Barta bounds for the 1sσ level of OLi¹⁰⁺ at R = 0.6

An electron in ℝ³ has H = −½Δ − 8/r_A − 3/r_B in atomic units, with A and B fixed 0.6 apart. With ξ = (r_A+r_B)/0.6 and η = (r_B−r_A)/0.6, 1sσ is f(ξ)g(η), where f has no node and g has no node. We enclose its energy E without any integral.

Bounds are rounded outwards (lower ones down, upper ones up). Gaps come from the printed bounds.

The atomic ψ = exp(−8r_A) has Hψ/ψ = −32 − 3/r_B, which has no floor. With both cusps, exp(−8r_A − 3r_B) has Hψ/ψ = −73/2 − 24cos θ, where AB subtends θ at the electron, so −121/2 ≤ E ≤ −25/2.

For E = −(50/9)p², 2r_Ar_B(H−E) acts on fg as the sum of
X = −(ξ²−1)∂² − 2ξ∂ + p²(ξ²−1) − 6.6ξ and Y = −(1−η²)∂² + 2η∂ + p²(1−η²) − 3η.
X's lowest eigenvalue α and Y's lowest β grow with p and cancel at 1sσ, so α + β ≥ 0 at some p proves E ≥ −(50/9)p². By Barta's inequality they lie within the ranges of Xf/f and Yg/g for positive trial functions.

From below, take p = 2.6, t = (ξ−1)/(ξ+1) in [0,1), and f = (ξ+1)^(0.27) e^(−2.6ξ)h(t). Then Xf/f has the term (5.2×1.27 − 6.6)ξ ≥ 0.004, and the rest is −1.674 − 0.0729t − [t(1−t)²h″ + (1 − 11.86t + 0.46t²)h′]/h. Put h = exp(∫v dt) with v = 0.01. That makes the rest
−1.684 + 0.0456t − 0.0044t² − 0.0001t³,
which runs from −1.6840 at t = 0 to −1.6429 at 1. Adding the ξ term's 0.004, α ≥ −1.680.
Put g = exp(∫v dη) with v = 1.9 + 0.86η − 0.4η². Then Yg/g = 6.76 − 3η − 6.76η² − (1−η²)(4.47 + 2.468η − 0.7804η² − 0.688η³ + 0.16η⁴) + 2η(1.9 + 0.86η − 0.4η²)
= 2.29 − 1.668η + 0.2104η² + 2.356η³ − 0.9404η⁴ − 0.688η⁵ + 0.16η⁶,
whose turning and end values are 1.7200 at η = −1, 2.8482 at −0.48, 1.7053 at 0.62, 1.7385 at 0.90 and 1.7200 at 1. So β ≥ 1.705, α + β ≥ 0.025, and E ≥ −(50/9)(2.6)² ≥ −37.56. Here and below, coefficients are shown rounded, but each step and value uses the exact ones.

From above, take p = 2.57, and f = (ξ+1)^(0.28) e^(−2.57ξ)h(t). Then Xf/f has the term (5.14×1.28 − 6.6)ξ ≤ −0.0208, and the rest is −1.7192 − 0.0784t − [t(1−t)²h″ + (1 − 11.72t + 0.44t²)h′]/h. Put h = exp(∫v dt) with v = 0.01. That makes the rest
−1.7292 + 0.0387t − 0.0042t² − 0.0001t³,
which runs from −1.7292 at t = 0 to −1.6948 at 1. Adding the ξ term's −0.0208, α ≤ −1.715.
Put g = exp(∫v dη) with v = 2.16 + 0.28η − 0.09η². Then Yg/g = 6.6049 − 3η − 6.6049η² − (1−η²)(4.9456 + 1.0296η − 0.3104η² − 0.0504η³ + 0.0081η⁴) + 2η(2.16 + 0.28η − 0.09η²)
= 1.6593 + 0.2904η − 0.7889η² + 0.9η³ − 0.3185η⁴ − 0.0504η⁵ + 0.0081η⁶,
whose turning and end values are −0.5800 at η = −1, 1.7034 at 0.88 and 1.7000 at 1. So β ≤ 1.704, α + β ≤ −0.011, and E ≤ −(50/9)(2.57)² ≤ −36.69.

At p = 2.6, α's floor −1.680 becomes −1.75 without the coefficient 0.01. At p = 2.6, β's floor 1.705 becomes −2.08 without the coefficient 1.9, 0.00 without the coefficient 0.86 and 0.92 without the coefficient −0.4. Without (ξ+1)^(0.27), Xf/f would fall like −1.4ξ and give no bound.

Tuning p and the polynomials in the two exponents, of the listed degrees in t and η, gives these bounds on E. It starts from a fit to the finite-difference results below. The slack is how far the floors lie under α and β at the true p.
degrees | lower | upper | gap/(−E) | slack under α, β | time
0, 0 | −123 | −17 | 286% | 0.07, 5 | 3 ms
0, 1 | −60.6 | −36.6 | 65% | 0.07, 2 | 20 ms
1, 2 | −38.8 | −36.9 | 5.1% | 0.0002, 0.2 | 50 ms
1, 3 | −37.31 | −37.01 | 0.81% | 0.0002, 0.04 | 60 ms
2, 4 | −37.088 | −37.035 | 0.14% | 2×10⁻⁶, 0.006 | 70 ms
3, 6 | −37.0494 | −37.0470 | 0.0065% | <10⁻⁶, 0.0002 | 0.1 s
4, 8 | −37.0488 | −37.0476 | 0.0032% | <10⁻⁶, 0.0001 | 0.1 s

Finite differences, uncertified, give E ≈ −37.0481 and α = −β ≈ −1.720. At degree 3, the best Yg/g touches its floor at −1.00 (weight 0.02), 0.65 (weight 0.58) and 1.00 (weight 0.40), the weights being the Lagrange multipliers of the search for the highest floor. As a distribution these have ⟨η⟩ = 0.76 and ⟨η²⟩ = 0.67, against the true 0.78 and 0.66.